Barta's bound for the XXZ model on a polyhedron of 6 triangles and 6 pentagons

For 14 spins 1/2, H = Σ (−SᵢˣSⱼˣ − SᵢʸSⱼʸ + 2 SᵢᶻSⱼᶻ) over 24 bonds: the path 1–2–…–14, 1–13, 1–14, 2–8, 3–6, 4–6, 4–14, 5–11, 7–9, 7–10, 9–13, 12–14. Bound the lowest energy E with total Sᶻ = 0, and the step from E to the lowest energy with Sᶻ = 1.

Bounds are rounded outwards (lower ones down, upper ones up) unless marked “about”, and the stars' minima are rounded down. Errors and the step's range come from the printed bounds.

Every exchange element is −1/2, though the graph has odd loops, so E ≥ min Hψ/ψ for any ψ > 0 on the 3432 configurations with 7 spins down. If a counts antiparallel bonds, ψ = 1 has Hψ/ψ = 12 − 1.5a. As a is at most 18 and averages 24×2×7×7/(14×13) = 168/13, −15 ≤ E ≤ −7.384.

Take ψ = tᵃ with t = 1.39. Exchanging an antiparallel bond's spins adds −½t^(the change in a) to the diagonal energy. The worst configuration at each a:
a | configurations | down spins of the worst | Hψ/ψ
18 | 40 | {1,2,4,5,7,9,12} | −6 − ½(2 + 6t⁻¹ + 6t⁻² + 4t⁻³) ≥ −11.456
17 | 132 | {1,2,4,5,9,10,12} | −5 − ½(2t + 4 + 4t⁻¹ + 4t⁻² + 2t⁻³ + t⁻⁴) ≥ −11.371
16 | 252 | {1,2,5,6,7,9,12} | −4 − ½(t² + 4t + 2 + 4t⁻¹ + 3t⁻² + 2t⁻³) ≥ −11.334
15 | 412 | {1,2,5,6,7,10,12} | −3 − ½(2t² + 6t + 2 + 2t⁻¹ + 2t⁻² + t⁻⁴) ≥ −11.474
14 | 624 | {1,2,5,6,9,10,13} | −2 − ½(2t³ + t² + 2t + 6 + 2t⁻¹ + t⁻²) ≥ −11.020
13 | 576 | {1,2,5,6,7,8,12} | −1 − ½(2t³ + 3t² + 4t + 1 + 2t⁻¹ + t⁻²) ≥ −10.842
12 | 484 | {1,2,4,5,8,10,11} | −½(t⁴ + 2t³ + t² + 5t + 2 + t⁻¹) ≥ −10.353
11 | 432 | {1,2,5,6,7,10,11} | 1 − ½(t⁴ + 4t³ + 2t² + 2t + 2) ≥ −10.560
10 | 252 | {1…5,10,11} | 2 − ½(2t⁴ + 3t³ + t² + 3t + 1) ≥ −9.313
9 | 108 | {2,4…9} | 3 − ½(3t⁴ + t³ + t² + 2t + t⁻¹ + t⁻²) ≥ −6.917
8 | 72 | {2…6,8,9} | 4 − ½(t⁶ + 2t⁴ + 2t² + 2t + t⁻²) ≥ −6.921
7 | 36 | {3…9} | 5 − ½(t⁶ + 2t⁴ + t³ + 2t² + t) ≥ −6.310
6 | 12 | {2…8} | 6 − ½(t⁶ + 2t⁴ + 2t³ + t²) ≥ −4.991
So E ≥ −11.474. Raising t worsens the row a = 15, and lowering it a = 18. Numerically, those values of a hold 13% and 23% of the true state's weight.

For comparison, a star of d bonds with Sᶻ = m has its lowest level at −Δ/4 − ½√((d+1)²/4 + (Δ² − 1)m²) if |m| ≤ (d − 1)/2, where Δ = 2 is the zz coupling. Its polarized states, at Δd/4, lie higher. H is half the sum of the stars of 3 and 4 bonds around every site, with the minima −0.5 − ½√(2² + 3×1²) and −0.5 − ½√(2.5² + 3×1.5²), so E ≥ ½(−8×1.823 − 6×2.303) = −14.201.

The eigenvector certifies −10.51612 ≤ E ≤ −10.51611. Barta's and Rayleigh's bounds, each optimized, with parameters counted after symmetry and errors relative to that upper end:
  tᵃ (1 parameter): −11.466 (9.0%) and −10.384 (1.3%)
  a factor per bond (4 parameters): −11.298 (7.4%) and −10.412 (0.99%)
  + pairs at distance 2 (9 parameters): −11.044 (5.0%) and −10.481 (0.33%)
  + all pairs (11 parameters): −11.025 (4.8%) and −10.488 (0.27%)
Rayleigh's best t is about 1.592, and at its unrounded value Barta's bound is about −15.4.

With 6 spins down, such functions give [−10.626, −9.986]. So by them alone the step lies between −10.626 + 10.488 = −0.138 and −9.986 + 11.025 = 1.039, which doesn't even show its sign. That sector's eigenvector certifies [−10.02441, −10.02440], and the two eigenvectors narrow the difference to [0.4917, 0.49172].